Temple's bound for H₅⁴⁺ as a piece of the triangular lattice

Nuclei 1–5, each of charge 1, are fixed in the xy plane at (0,0), (1,1), (3,1), (4,0) and (5,1), with x in units of 1.25 and y in units of 1.25√3. An electron in ℝ³, at distances r₁, …, r₅ from them, has H = −½Δ − 1/r₁ − … − 1/r₅ in atomic units. We enclose its ground energy E from a trial function's mean ⟨H⟩ and variance σ².

Bounds are rounded outwards (lower ones down, upper ones up), and gaps come from the printed numbers. Each basis's ⟨H⟩ and Eckart's numerator are rounded up, and ρ and Eckart's denominator down.

The point group is Cs, and no two sites are equivalent. The distances, which the sums use unrounded, are
site | to 1 | to 2 | to 3 | to 4 | to 5 | others' charge/distance, summed | ⟨H⟩ in its 1s orbital
1 | 0 | 2.5 | 4.33 | 5 | 6.61 | 0.982 | −1.47
2 | 2.5 | 0 | 2.5 | 4.33 | 5 | 1.23 | −1.71
3 | 4.33 | 2.5 | 0 | 2.5 | 2.5 | 1.43 | −1.90
4 | 5 | 4.33 | 2.5 | 0 | 2.5 | 1.23 | −1.71
5 | 6.61 | 5 | 2.5 | 2.5 | 0 | 1.15 | −1.63

The ground state has no node, so the group leaves it unchanged, and all trial functions below are invariant too. If ρ is at most the next level of that symmetry, then ⟨(H−E)(H−ρ)⟩ ≥ 0, so E ≥ ⟨H⟩ − σ²/(ρ − ⟨H⟩) once ⟨H⟩ < ρ. Birman–Schwinger with N Sturmian shells on each of the 5 sites and a bounded tail certifies these floors under the first three such levels:
N | lowest | second | third | time
2 | −2.81 | −2.77 | −2.72 | 60 ms
4 | −2.12 | −1.92 | −1.78 | 70 ms
6 | −2.04 | −1.80 | −1.61 | 0.2 s
8 | −2.02 | −1.77 | −1.57 | 0.6 s
11 | −2.011 | −1.757 | −1.558 | 4.3 s
So take ρ = −1.76.

As a first trial function u, add up
e^(−r₁²);
4e^(−r₂²);
3e^(−0.12r₃²) + 10e^(−r₃²);
e^(−0.12r₄²) + 5e^(−r₄²);
4e^(−r₅²).
With T = −½Δ and V = T − H, normalized u has ⟨T⟩ = 0.428, ⟨V⟩ = 2.340, ‖Tu‖² = 0.755, 2⟨Tu,Vu⟩ = 3.068 and ⟨V²⟩ = 6.421. So ⟨H⟩ is in [−1.913, −1.912] and σ² = ‖Hu‖² − ⟨H⟩² ≈ 0.755 − 3.068 + 6.421 − 3.657, from unrounded integrals, is at most 0.451, which gives E ≥ −1.913 − 0.451/0.152 ≥ −4.89.

Now give each site Gaussians with exponents 0.025×2.5ʲ, j = 0–31 for s, 1–10 for p, 1–6 for d and 2–4 for f, and keep their combinations of that symmetry; the interval integrals take 23 s. Temple uses the Ritz vector, and Lehmann's bound is Temple's maximized over the basis, which grows in j or in angular momentum, whichever gives the smaller σ². The split is the percentage of σ² within 0.12 of a site, from 0.12 to 1.2, and beyond 1.2 (uncertified).
basis | size | ⟨H⟩ | σ² ≤ | split | Temple | Lehmann | its gap/(−E)
s, j≤3 | 20 | −1.937 | 0.368 | 37/52/11 | −4.02 | −3.88 | 97%
s, j≤6 | 35 | −1.985 | 0.247 | 77/17/6 | −3.09 | −2.94 | 48%
s, j≤10 | 55 | −1.987 | 0.0739 | 59/20/21 | −2.32 | −2.29 | 15%
s, j≤15 | 80 | −1.987 | 0.0351 | 14/43/43 | −2.15 | −2.13 | 7.1%
sp, j≤15 | 180 | −2.0060 | 0.00753 | 58/22/20 | −2.037 | −2.035 | 1.4%
sp, j≤20 | 205 | −2.0060 | 0.00365 | 13/45/42 | −2.021 | −2.020 | 0.70%
spd, j≤20 | 295 | −2.00689 | 0.000671 | 67/17/16 | −2.0097 | −2.0094 | 0.13%
spd, j≤25 | 320 | −2.006899 | 0.000288 | 23/40/37 | −2.00807 | −2.00779 | 0.044%
spdf, j≤25 | 380 | −2.006929 | 8.80×10⁻⁵ | 61/22/17 | −2.00729 | −2.00720 | 0.014%
spdf, j≤31 | 410 | −2.006929 | 4.63×10⁻⁵ | 25/43/32 | −2.00712 | −2.00704 | 0.0055%
In the last row Temple's bound is 4.63×10⁻⁵/0.247 ≈ 0.00019 under ⟨H⟩, and beats the Sturmian floor −2.011.

Raising the top exponent from 6.1 to 238 divides σ² by 3.3 and lifts Temple's bound by 0.77, while the unrounded ⟨H⟩ moves by 0.002. A missing cusp costs variance in proportion to (charge × ψ)² at the site. The best ψ has |ψ| = 0.040 at {1}, |ψ| = 0.17 at {2}, |ψ| = 0.48 at {3}, |ψ| = 0.26 at {4} and |ψ| = 0.20 at {5}, which, counting every site, predicts shares of <1%, 8%, 63%, 18% and 11%; within 0.12 of the sites, the row s, j≤6 has <1%, 9%, 64%, 16% and 10%.

Leaving out some of the 410 functions moves the two unrounded bounds as follows:
left out | ⟨H⟩ rises by | Lehmann falls by
j>10 | 6.4×10⁻⁶ | 0.16
exponents up to 0.0625 | 7.7×10⁻⁷ | 4.9×10⁻⁶
p | 0.0013 | 0.019
d | 0.00061 | 0.0079
f | 3.0×10⁻⁵ | 0.00058
those on {1} | 0.00027 | 0.00042
those on {2} | 0.0043 | 0.0027
those on {3} | 0.037 | 0.34
those on {4} | 0.010 | 0.012
those on {5} | 0.0058 | 0.0076

The second level's floor from N = 2, −2.77, is under E itself and can't serve as ρ. With ρ = −1.92 from N = 4, Temple's last gap would be 0.00053 in place of 0.00019. Lehmann's method with two levels under ρ = −1.56 gives E ≥ −2.00699. Its floor for the second level of this symmetry, with the second Ritz value, puts that level in [−1.749923, −1.749822], which is [0.25700, 0.25717] above E. By Eckart's inequality, at most (⟨H⟩ − E)/(ρ − E) ≤ 6.1×10⁻⁵/0.246 ≤ 0.00025 of the last Ritz vector's squared norm lies outside the true state. Altogether −2.00699 ≤ E ≤ −2.006929.